Quantum bond vibrations in a C₁₄H₈ skeleton with one four-membered ring, one five-membered ring and two six-membered rings

In a Su–Schrieffer–Heeger model without Coulomb terms, 14 π electrons in all, each of spin ½, move on 14 carbon atoms, bonded along 1–2–3–4–5–6–7–8–9–10–11–1, 2–10, 4–8, 7–14–13–12–9. The one-electron matrix h has −t on each of the 17 bonds, and each t is the coordinate of its own untruncated oscillator, with the potential (t − 1)²/κ and the quantum ω. In units of an unstrained bond's hopping, κ = 1 and ω = 0.05. Enclose the ground energy E, counted from the free oscillators' zero-point energy.

Bounds are rounded outwards (lower ones down, upper ones up), and both terms of a bond's energy are rounded so as to lower it. The tables' gaps come from the printed numbers.

At t = 1, det(x + h) = (x − 1)(x¹³ + x¹² − 16x¹¹ − 16x¹⁰ + 92x⁹ + 90x⁸ − 234x⁷ − 216x⁶ + 260x⁵ + 210x⁴ − 108x³ − 60x² + 13x + 1). The occupied Hückel levels are −2.562, −2.091, −1.697, −1.240, −1.000, −0.677, −0.241, which before rounding give −19.014. A Lewis structure that doubles 1–11, 2–10, 3–4, 5–6, 7–14, 8–9, 12–13, at t = 2, gives E ≤ −7·3 = −21.

At any geometry the electrons' energy is at least −tr|X|, with X = h − μ, and tr|X| ≤ tr(A + XA⁻¹X)/2 for every matrix A > 0. That is quadratic in the t's, so H lies above a set of softened harmonic oscillators. For μ = 0 and a diagonal A, each atom adds −A/2. A bond gains −ct², with c the mean of 1/A on its two atoms, and its ground energy is −c/(1 − κc) + (ω/2)(√(1 − κc) − 1).
A = 2.6, as in McClelland's bound, gives E ≥ −14·1.3 − 17(0.625 + 0.0054) = −28.9168. Better, take A = 2.4 on the eight atoms with two bonds and 2.8 on the six atoms with three bonds:
four bonds of type 2–2: c = 5/12, 1 − κc = 7/12, energy −0.7143 − 0.006
eight bonds of type 2–3: c = 65/168, 1 − κc = 103/168, energy −0.6311 − 0.0055
five bonds of type 3–3: c = 5/14, 1 − κc = 9/14, energy −0.5556 − 0.005
So E ≥ −(8·2.4 + 6·2.8)/2 − 4·0.7203 − 8·0.6366 − 5·0.5606 = −28.777.

From above, relaxing the bonds to t = 1 + κp, with p the bond order, moves the levels to −3.94, −3.16, −2.72, −2.00, −1.57, −1.26, −0.83, at an elastic cost of 6.053. From the unrounded levels, that determinant gives E ≤ −24.919, and mixing in states with one phonon and one electron–hole pair gives E ≤ −24.955 (30 ms). The unrounded levels' HOMO–LUMO gap goes from 0.303 to 1.301. The tables give upper minus lower bound relative to the upper bound's gain over Hückel, here 5.941. The choice A = |X|, with μ at the Fermi level, makes the inequality exact at one geometry. At the relaxed one its diagonal is 2.00, 2.31, 2.13, 2.39, 2.12, 2.10, 2.43, 2.37, 2.49, 2.18, 2.04, 2.10, 2.22, 2.10. The first two rows are worked above, and the last bound is a separate certificate with a full matrix A.
A | E ≥ | gap
a number | −28.9168 | 67%
by number of bonds | −28.777 | 64%
|X| with every t ≈ 1.55 | no bound: the oscillators are unstable | undefined
|X| at the relaxed geometry | no bound: the oscillators are unstable | undefined
optimized (0.5 s) | −25.102 | 2.5%

The optimized A leaves frequencies of 0.04 to 0.81 times ω. Against the determinant it loses 0.183, 7.7% of that in the potential's minimum and 92.3% in zero-point energy, while the phonon admixture gains 0.036. Uncertified:
bonds | Hückel p | relaxed t | mean t in the lower bound
1–2 | 0.23 | 1.09 | 1.18
1–11 | 0.85 | 1.96 | 1.87
2–3 | 0.74 | 1.68 | 1.68
2–10 | 0.53 | 1.64 | 1.56
3–4 | 0.51 | 1.61 | 1.60
4–5 | 0.51 | 1.39 | 1.41
4–8 | 0.56 | 1.57 | 1.54
5–6 | 0.75 | 1.86 | 1.83
6–7 | 0.49 | 1.37 | 1.39
7–8 | 0.50 | 1.48 | 1.50
7–14 | 0.61 | 1.71 | 1.68
8–9 | 0.48 | 1.52 | 1.52
9–10 | 0.58 | 1.60 | 1.57
9–12 | 0.54 | 1.49 | 1.52
10–11 | 0.29 | 1.13 | 1.23
12–13 | 0.70 | 1.77 | 1.74
13–14 | 0.63 | 1.56 | 1.58

one change | range of relaxed t | E ≥, relaxed A | E ≥, optimized A | E ≤ | gap
ω = 0.03 | as above | unstable | −25.034 | −24.941 | 1.6%
ω = 0.3 | as above | unstable | −25.900 | −25.112 | 13%
ω = 0.5 | as above | unstable | −26.488 | −25.218 | 20%
ω = 1 | as above | unstable | −27.825 | −25.431 | 37%
κ = 0.1 | 1.02 to 1.09 | −19.618 | −19.617 | −19.592 | 4.3%
κ = 0.2 | 1.04 to 1.18 | −20.221 | −20.220 | −20.176 | 3.8%
κ = 0.3 | 1.05 to 1.27 | −20.825 | −20.824 | −20.763 | 3.5%
κ = 1.2 | 1.10 to 2.16 | unstable | −26.345 | −26.173 | 2.4%
κ = 1.5 | 1.11 to 2.47 | unstable | −28.225 | −28.015 | 2.3%